Free energy of the repulsive lattice gas on the square lattice

The infinite square lattice has a site at each integer (x,y). Bonds join sites that differ by (1,0) or (0,1). Each site holds n = 0 or 1 particles. The Boltzmann weight has a factor (1/3)^(nᵢnⱼ) for each bond and 6^nᵢ for each site. Bound κ = lim Z^(1/N), where Z sums these weights on a rectangle of N sites with free boundaries. The free energy per site is −kT ln κ.

Bounds are rounded outwards (lower ones down, upper ones up). Gaps and percentages come from the printed numbers.

Let λₙ and μₙ be the growth factors of Z per row on an open strip and on a cylinder, with rows of n sites. Building Z column by column instead uses a matrix S that is symmetric, because the weights are mirror symmetric. Rayleigh's principle for S, with half of a strip as trial vector, gives κ^(n−m) ≥ λₙ/λₘ for odd m < n, and tr Sⁿ gives κⁿ ≤ μₙ for even n (Calkin–Wilf).

Each growth factor is the top eigenvalue of a transfer matrix T. Rows equivalent under spatial symmetry form one class. Entry (i, j) sums the weights of all rows of class j that can follow one of class i.

Strip of 1, on 0, 1: T = [1 6; 1 2], so λ₁ = 4.
Strip of 2, on 00, 01, 11: 3T = [3 36 36; 3 24 12; 3 12 4] has the characteristic factor x³ − 31x² − 180x + 576, so λ₂ ≈ 11.867.
Cylinder of 2, joined both ways round, on 00, 01, 11: 9T = [9 108 36; 9 72 12; 9 36 4] has the characteristic factor x³ − 85x² − 756x + 5184, so μ₂ ≈ 10.285.
Strip of 3, on 000, 001, 010, 011, 101, 111: 9T = [9 108 54 216 324 216; 9 72 54 144 108 72; 9 108 18 72 324 72; 9 72 18 48 108 24; 9 36 54 72 36 24; 9 36 18 24 36 8] maps (58, 33, 40, 21, 19, 11) to (19314, 10926, 13266, 6942, 6330, 3706), so 6942/21 ≤ 9λ₃ ≤ 3706/11. Numerically, λ₃ ≈ 36.895.
Cylinder of 3, on 000, 001, 011, 111: 27T = [27 486 972 216; 27 378 540 72; 27 270 252 24; 27 162 108 8] maps (48, 31, 19, 11) to (37206, 24066, 14718, 8458), so 8458/11 ≤ 27μ₃ ≤ 24066/31. Numerically, μ₃ ≈ 28.718.
Strip of 4, on 0000, 0001, 0010, 0011, 0101, 0110, 0111, 1001, 1011, 1111: 27T = [27 324 324 648 1944 324 1296 972 3888 1296; 27 216 324 432 1296 324 864 324 1296 432; 27 324 216 432 1296 108 432 972 2592 432; 27 216 216 360 648 108 288 324 864 144; 27 216 216 216 1080 108 288 324 864 144; 27 324 108 216 648 36 144 972 1296 144; 27 216 108 144 432 36 96 324 432 48; 27 108 324 216 648 324 432 108 432 144; 27 108 216 144 432 108 144 108 288 48; 27 108 108 72 216 36 48 108 144 16] maps (59, 34, 39, 21, 23, 24, 13, 19, 12, 7) to (182385, 104193, 120717, 63693, 70605, 74025, 39897, 58977, 36957, 21337), so 63693/21 ≤ 27λ₄ ≤ 58977/19. Numerically, λ₄ ≈ 113.91.
Cylinder of 4, on 0000, 0001, 0011, 0101, 0111, 1111: 81T = [81 1944 3888 5832 7776 1296; 81 1620 2592 3888 3888 432; 81 1296 1728 1944 1728 144; 81 1296 1296 3240 1728 144; 81 972 864 1296 720 48; 81 648 432 648 288 16] maps (29, 19, 11, 13, 7, 4) to (217485, 141129, 83925, 96021, 52401, 29917), so 96021/13 ≤ 81μ₄ ≤ 83925/11. Numerically, μ₄ ≈ 92.100.

Each eigenvalue lies between a Rayleigh quotient and the largest ratio (Tv)ᵢ/vᵢ of a positive vector (Collatz–Wielandt), and what follows uses those enclosures unrounded, or the exact values. The table skips some odd n, takes the best m, and gives the least gap so far in ln κ over the estimated entropy, Δ ≈ 0.601 per site.
n | m | κ ≥ | κ ≤ | gap/Δ | time
2 | 1 | 2.9667 | 3.2070 | 13% | <0.01 s
3 | 1 | 3.0370 | – | 9.1% | <0.01 s
4 | 3 | 3.0874 | 3.0979 | 0.56% | <0.01 s
5 | 3 | 3.0891 | – | 0.47% | <0.01 s
6 | 5 | 3.09034 | 3.09121 | 0.047% | <0.01 s
8 | 7 | 3.09041 | 3.09052 | 0.0059% | <0.01 s
10 | 9 | 3.090415 | 3.090431 | 0.00086% | 0.01 s
12 | 11 | 3.0904155 | 3.0904180 | 0.00013% | 0.05 s
14 | 13 | 3.09041557 | 3.09041596 | 2.1×10⁻⁵% | 0.2 s
16 | 15 | 3.090415577 | 3.090415643 | 3.6×10⁻⁶% | 0.8 s

Parity matters here: λ₃/λ₂ = 3.109 exceeds κ and μ₃^(1/3) = 3.062 is below κ. In ln κ, the row n = 4 lies 0.16% of Δ below the best lower bound and 0.40% above the best upper one, whereas the naive λ₄^(1/4) = 3.267 lies 9.2% above the upper.

Altogether 1.128305572 ≤ ln κ ≤ 1.128305595. Averaging each interaction independently, like Pauling, gives κ ≈ 7 × (25/49)² = 1.8222, whose logarithm lies 88% of Δ below the lower bound.